Free energy of the spin-½ transverse-field Ising ferromagnet on the maple-leaf lattice at T = 3

The infinite maple-leaf lattice has sites A to F in each cell (x,y). The bonds are A–B, A–C, A–D, A–E(0,−1), A–F(0,−1), B–C, B–D(−1,0), B–E(−1,0), B–F(0,−1), C–D, C–E(−1,0), C–F, D–E, D–F, E–F and their translates, where a bare letter means cell 0. Each site has Pauli matrices X, Y, Z, and H is the sum of −XᵢXⱼ over bonds and −2 Zᵢ over sites. Bound f = −T ln tr e^(−H/T) per site.

Bounds are rounded outwards (lower ones down, upper ones up). Gaps and their scale Δ come from the printed numbers, and Δ is rounded up.

Cover the lattice with copies of a tile of N sites. The product of their Gibbs states gives Nf ≤ −T ln tr e^(−H_tile/T) + ⟨cut bonds⟩ (Gibbs–Bogoliubov). For a lower bound, put bonds related by H's symmetries in one class, and divide each coupling in the tile by the share of its class that the tiles keep. H is then the mean of that tiling's symmetric images, and as f is concave in H, Nf is at least the scaled tile's free energy.

The tile 1 = E(−1,0), 2 = A, 3 = B, 4 = C, 5 = D, 6 = F has the trace e^(4.58) + e^(4.28) + e^(3.20) + e^(3.05) + e^(2.91) + … ≈ 364.9, and the cut bonds average zero, so f ≤ −2.9498. Scaling 1–3, 2–3, 2–4, 3–4, 4–5, 5–6 by 3/2 and 1–4, 2–5, 4–6 by 2 makes the trace e^(5.90) + e^(5.85) + e^(3.81) + e^(3.72) + e^(3.43) + … ≈ 1023.52, so f ≥ −3.4656.

Now order the sites by y, then x, then letter. Give each a shield, a few earlier sites, and let h be its bonds to earlier sites plus its field. By strong subadditivity, f is at least the mean over sites of ⟨h⟩ − T[S(site and shield) − S(shield)]. Each term alone is at least −T ln λmax(R), where R is e^(−h/T) traced over the site.
A has the earlier neighbours F(0,−1), E(0,−1), and R has eigenvalues 2.461 (×2), 2.957 (×2). Its shield then grows by E(−1,0), D(−1,0).
B has the earlier neighbours A, E(−1,0), D(−1,0), F(0,−1), and R has eigenvalues 2.461 (×6), 2.957 (×8), 4.665 (×2).
C has the earlier neighbours B, A, E(−1,0), and R has eigenvalues 2.582 (×6), 3.627 (×2). Its shield then grows by F(1,−1).
D has the earlier neighbours C, A, and R has eigenvalues 2.461 (×2), 2.957 (×2). Its shield then grows by F(1,−1), E(1,−1).
E has the earlier neighbour D, and R = 2.582. Its shield then grows by F(1,−1), C, E(1,−1).
F has the earlier neighbours E, D, C, and R has eigenvalues 2.582 (×6), 3.627 (×2). Its shield then grows by F(−1,0).
So −(1/2) ln(2.957 × 4.665 × 3.627 × 2.957 × 2.582 × 3.627) gives f ≥ −3.62. The Markov entropy decomposition instead minimizes that mean over density matrices that agree wherever their images under H's symmetries overlap, with shields grown to k sites. Its gap to the best tiling's f ≤ −2.9498 is given relative to Δ = 1.13, the most that the best lower bound lets f lie below −T ln 2.
k | unknown averages | f ≥ | gap/Δ | time
1 | 282 | −3.2948 | 31% | 1 s
2 | 282 | −3.2892 | 30% | 0.9 s
3 | 396 | −3.2278 | 25% | 1 s
4 | 1212 | −3.2023 | 22% | 6 s

These are some uncertified averages in the density matrices that attain those bounds.
average | k = 1 | k = 2 | k = 4
⟨XX⟩ on A, B | 0.542 | 0.541 | 0.524
⟨XX⟩ on A, D | 0.536 | 0.532 | 0.489
⟨XX⟩ on A, F(0,−1) | 0.540 | 0.530 | 0.515
⟨Z⟩ on A | 0.432 | 0.429 | 0.444
⟨XX⟩ on A, E(−1,0) | 0.823 | 0.821 | 0.412
⟨XX⟩ on A, D(−1,0) | 0.542 | 0.564 | 0.415
⟨XX⟩ on E(−1,0), F(0,−1) | 0.538 | 0.503 | 0.395
⟨XX⟩ on D(−1,0), F(0,−1) | 0.826 | 0.807 | 0.475

With translations as the only lattice symmetry, k = 1 gives −3.3301. For comparison, the high-temperature series −T ln 2 − (13/4)T⁻¹ − (4/3)T⁻² + (27/8)T⁻³ is no bound. It is set beside the bounds on f here.
T | k = 1 ≥ | tiles ≤ | series
12 | −8.638 | −8.549 | −8.596
6 | −4.802 | −4.620 | −4.722
3 | −3.295 | −2.949 | −3.186
3/2 | −2.955 | −2.435 | −2.799
3/4 | −2.923 | −2.323 | 0.776